Bounds on the lowest ²Σ⁺ and ⁴Σ⁺ levels of BLi⁵⁺ at R = 2.5 bohr

Three electrons move in the continuum around fixed nuclei: B and Li are a distance R apart, where R = 2.5. In atomic units Ĥ = h₁ + h₂ + h₃ + 1/r₁₂ + 1/r₁₃ + 1/r₂₃, with h = −∇²/2 − 5/r_B − 3/r_Li. Energies omit the nuclear repulsion, 15/2.5 = 6. The point group is C∞v, of whose rotations about the z axis only multiples of 45° are used to sort the states. In each of the sectors ²Σ⁺ (totally symmetric) and ⁴Σ⁺, the levels are E₀ ≤ E₁ ≤ …, with each multiplet counted once. Enclose E₀.

Bounds are rounded outwards (lower ones and ρ down, upper ones up). Percentage gaps come from the printed numbers.

The simplest bound unites the centres. With the hydrogen-like g_A = −∇²/2 − 8/r_A, h = (5/8)g_B + (3/8)g_Li, so dropping the repulsion and filling each g's shells gives at least −72 for doublets (1s² 2s) and −48 for quartets (1s 2s 2p). The states of h below −2.02 are counted by the eigenvalues above 1 of its Birman–Schwinger kernel. Expanding that in 1300 Sturmians, with a bound on the rest, shows that eigenvalue number 19 is at most 0.958, so there are only 18: 8×σ + 4×π + δ. Gaussian orbitals |i⟩ approximate those, and 3×σ + π more allow for correlation. Bounds on their residuals prove h ≥ Σ eᵢ|i⟩⟨i| − 2.02(1 − P), where P projects on all 23. These are the main ones used below, with their radius about the centre of charge, their mean inverse distance from each kind of centre (which shows where they sit) and their e:

orbital | √⟨r²⟩ | ⟨1/r_B⟩ | ⟨1/r_Li⟩ | e
1σ | 0.996 | 5.00 | 0.40 | −13.704
2σ | 1.62 | 0.41 | 2.96 | −6.526
3σ | 1.03 | 1.18 | 0.64 | −4.668
1π | 1.37 | 1.25 | 0.41 | −4.306
4σ | 1.8 | 1.28 | 0.33 | −4.091
5σ | 1.6 | 0.77 | 0.89 | −2.880
6σ | 2.5 | 0.40 | 0.71 | −2.674
1δ | 2.1 | 0.58 | 0.39 | −2.461

Without repulsion a configuration has its bare energy, the sum of its e. Bazley's projection restores part of the repulsion: by Cauchy–Schwarz, 1/r₁₂ is at least the operator that is (Q r₁₂ Q)⁻¹ on a set Q of orbital pairs and 0 elsewhere. One use of it is to split Ĥ into pairs, as half the sum of hᵢ + hⱼ + 2/rᵢⱼ. Each term is then above −19.418 (³Σ⁺) as a triplet and −22.226 (¹Σ⁺) as a singlet. That gives (3/4)(−19.418 − 22.226) ≥ −31.233 for doublets, which have on average 3/2 pairs of each kind, and (3/2)(−19.418) ≥ −29.127 for quartets, whose three pairs are all triplets. With the three projected repulsions kept together, a state with an electron outside P is only known to lie above the other two electrons' bound plus that electron's −2.02. That is a ceiling on the bounds, at −24.734 − 2.02 = −26.754 for doublets and −19.823 − 2.02 = −21.843 for quartets. With all pairs in Q, the sectors with the lowest bounds are:

sector | lowest configuration | bare | configurations | E₀ ≥
²Σ⁺ | (1σ)² 2σ | −13.704 − 13.704 − 6.526 = −33.934 | 751 | −30.449
²Π | (1σ)² 1π | −13.704 − 13.704 − 4.306 = −31.714 | 850 | −27.198
²Δ | (1σ)² 1δ | −13.704 − 13.704 − 2.461 = −29.869 | 447 | ceiling
⁴Σ⁺ | 1σ 2σ 3σ | −13.704 − 6.526 − 4.668 = −24.898 | 285 | −23.024
⁴Π | 1σ 2σ 1π | −13.704 − 6.526 − 4.306 = −24.536 | 385 | −22.704
⁴Δ | 1σ 2σ 1δ | −13.704 − 6.526 − 2.461 = −22.691 | 190 | ceiling
⁴Σ⁻ | 1σ (1π)² | −13.704 − 4.306 − 4.306 = −22.316 | 186 | ceiling

The next bare energies in ²Σ⁺ are (1σ)² 3σ at −32.076, (1σ)² 4σ at −31.499 and (1σ)² 5σ at −30.288. The next bare energies in ⁴Σ⁺ are 1σ 2σ 4σ at −24.321, 1σ 2σ 5σ at −23.110 and 1σ 2σ 6σ at −22.904. With Q limited to pairs of the lowest orbitals (25 s in all), the ceiling and the first two levels' bounds are:

orbitals | ²Σ⁺ ceiling | E₀ ≥ | E₁ ≥ | ⁴Σ⁺ ceiling | E₀ ≥ | E₁ ≥
2 | −27.143 | −30.851 | −29.792 | −21.851 | −24.500 | −23.923
3 | −27.115 | −30.817 | −29.187 | −21.848 | −23.920 | −23.161
5 | −27.110 | −30.813 | −29.182 | −21.848 | −23.920 | −23.161
8 | −27.073 | −30.775 | −28.052 | −21.847 | −23.161 | −22.715
12 | −27.061 | −30.758 | −28.027 | −21.844 | −23.087 | −22.701
18 | −27.046 | −30.742 | −28.000 | −21.844 | −23.077 | −22.675
21 | −26.961 | −30.656 | −27.894 | −21.843 | −23.053 | −22.665
23 | −26.754 | −30.449 | −27.663 | −21.843 | −23.024 | −22.617

For a normalized ψ of K symmetrized correlated Gaussians, λ = ⟨Ĥ⟩ is an upper bound and r = (Ĥ − λ)ψ is the residual. If λ < ρ ≤ E₁, then (Ĥ − E₀)(Ĥ − ρ) ≥ 0, which gives Temple's E₀ ≥ λ − ‖r‖²/(ρ − λ). Even with half its kinetic energy, h is certified to stay above −30. So with T the electrons' kinetic energy and any s > 0, Ĥ + c ≥ (T + s)/2 for c = 90 + s/2. Dividing the product by Ĥ + c discounts the residual's short wavelengths, and gives the weighted bound E₀ ≥ λ − μ(ρ + c)/(ρ − λ) for a certified μ ≥ 2⟨r|(T + s)⁻¹|r⟩. Both norms are rounded up far enough to cover the rounding of λ.

²Σ⁺ has ρ = −27.663, s = 20 and c = 100:

K | λ | ‖r‖² | μ | Temple's bound | weighted bound | seconds
4 | −29.737 | 231 | 0.643 | −141.2 | −52.164 | 0.3
8 | −30.029 | 171 | 0.215 | −102.4 | −36.603 | 0.6
16 | −30.115 | 81.3 | 0.0503 | −63.3 | −31.599 | 1.3
32 | −30.135 | 45.6 | 0.00870 | −48.6 | −30.390 | 3.4
64 | −30.1387 | 18.7 | 0.00113 | −37.70 | −30.1718 | 10
128 | −30.13918 | 8.96 | 0.000144 | −33.76 | −30.14339 | 34
256 | −30.139238 | 5.48 | 2.29×10⁻⁵ | −32.36 | −30.139907 | 130

In the last row ρ − λ = 2.476238, so the weighted bound subtracts 2.29×10⁻⁵·72.337/2.476238 ≤ 0.000669.

⁴Σ⁺ has ρ = −22.617, s = 20 and c = 100:

K | λ | ‖r‖² | μ | Temple's bound | weighted bound | seconds
4 | −22.620 | 158 | 0.453 | −52689.3 | −11707.453 | 0.3
8 | −22.832 | 103 | 0.130 | −502.0 | −69.622 | 0.5
16 | −22.918 | 95.9 | 0.0965 | −341.6 | −47.727 | 1.2
32 | −22.967 | 48.1 | 0.0277 | −160.4 | −29.092 | 3.2
64 | −22.980 | 27.8 | 0.00729 | −99.6 | −24.535 | 11
128 | −22.983 | 12.9 | 0.00135 | −58.3 | −23.269 | 37
256 | −22.9842 | 7.00 | 0.000280 | −42.1 | −23.0433 | 130

In the last row ρ − λ = 0.3672, so the weighted bound subtracts 0.000280·77.383/0.3672 ≤ 0.0591.

Here are the lower bounds together. In brackets is each one's gap to the best upper bound, relative to the ionization energy (the ion's ground energy, from a separate trial function, less this level's upper bound: −24.433 + 30.139 = 5.706 for ²Σ⁺) and the mean electron repulsion (1.834 for ⁴Σ⁺).

method | ²Σ⁺ | ⁴Σ⁺
united centres | −72 (734%) | −48 (1364%)
bare | −33.934 (67%) | −24.898 (104%)
pairs | −31.233 (19%) | −29.127 (335%)
Bazley, 23 orbitals | −30.449 (5.4%) | −23.024 (2.2%)
Temple | −32.36 (39%) | −42.1 (1042%)
weighted | −30.139907 (0.012%) | −23.0433 (3.2%)
E₀ ∈ | [−30.139907, −30.139238] | [−23.024, −22.9842]

⁴Σ⁺ − ²Σ⁺ is in [7.115238, 7.155707], and the first row whose bound on ⁴Σ⁺ proves that order is "bare". Adding 6 for the centres puts ²Σ⁺ above −24.140, at least 2.332 above separated ground-state B³⁺ + Li²⁺ (at most −(5 − 5/16)² − 9/2 ≤ −26.472, by a screened 1s² trial function). The lowest doublet is ²Σ⁺, as the same methods give ²Π ≥ −27.198 and at least −26.754 in every other sector. The lowest quartet is ⁴Σ⁺, as the same methods give ⁴Π ≥ −22.704 and at least −21.843 in every other sector. The last trial functions have these means, which are not bounds (Σ runs over the electrons or their pairs, and equivalent centres are averaged):

state | kinetic energy | r₁₂ | Σ1/rᵢⱼ | Σ1/r_B | Σ1/r_Li
²Σ⁺ | 26.506 | 1.85 | 3.626 | 9.780 | 3.791
⁴Σ⁺ | 19.365 | 1.98 | 1.834 | 6.442 | 3.992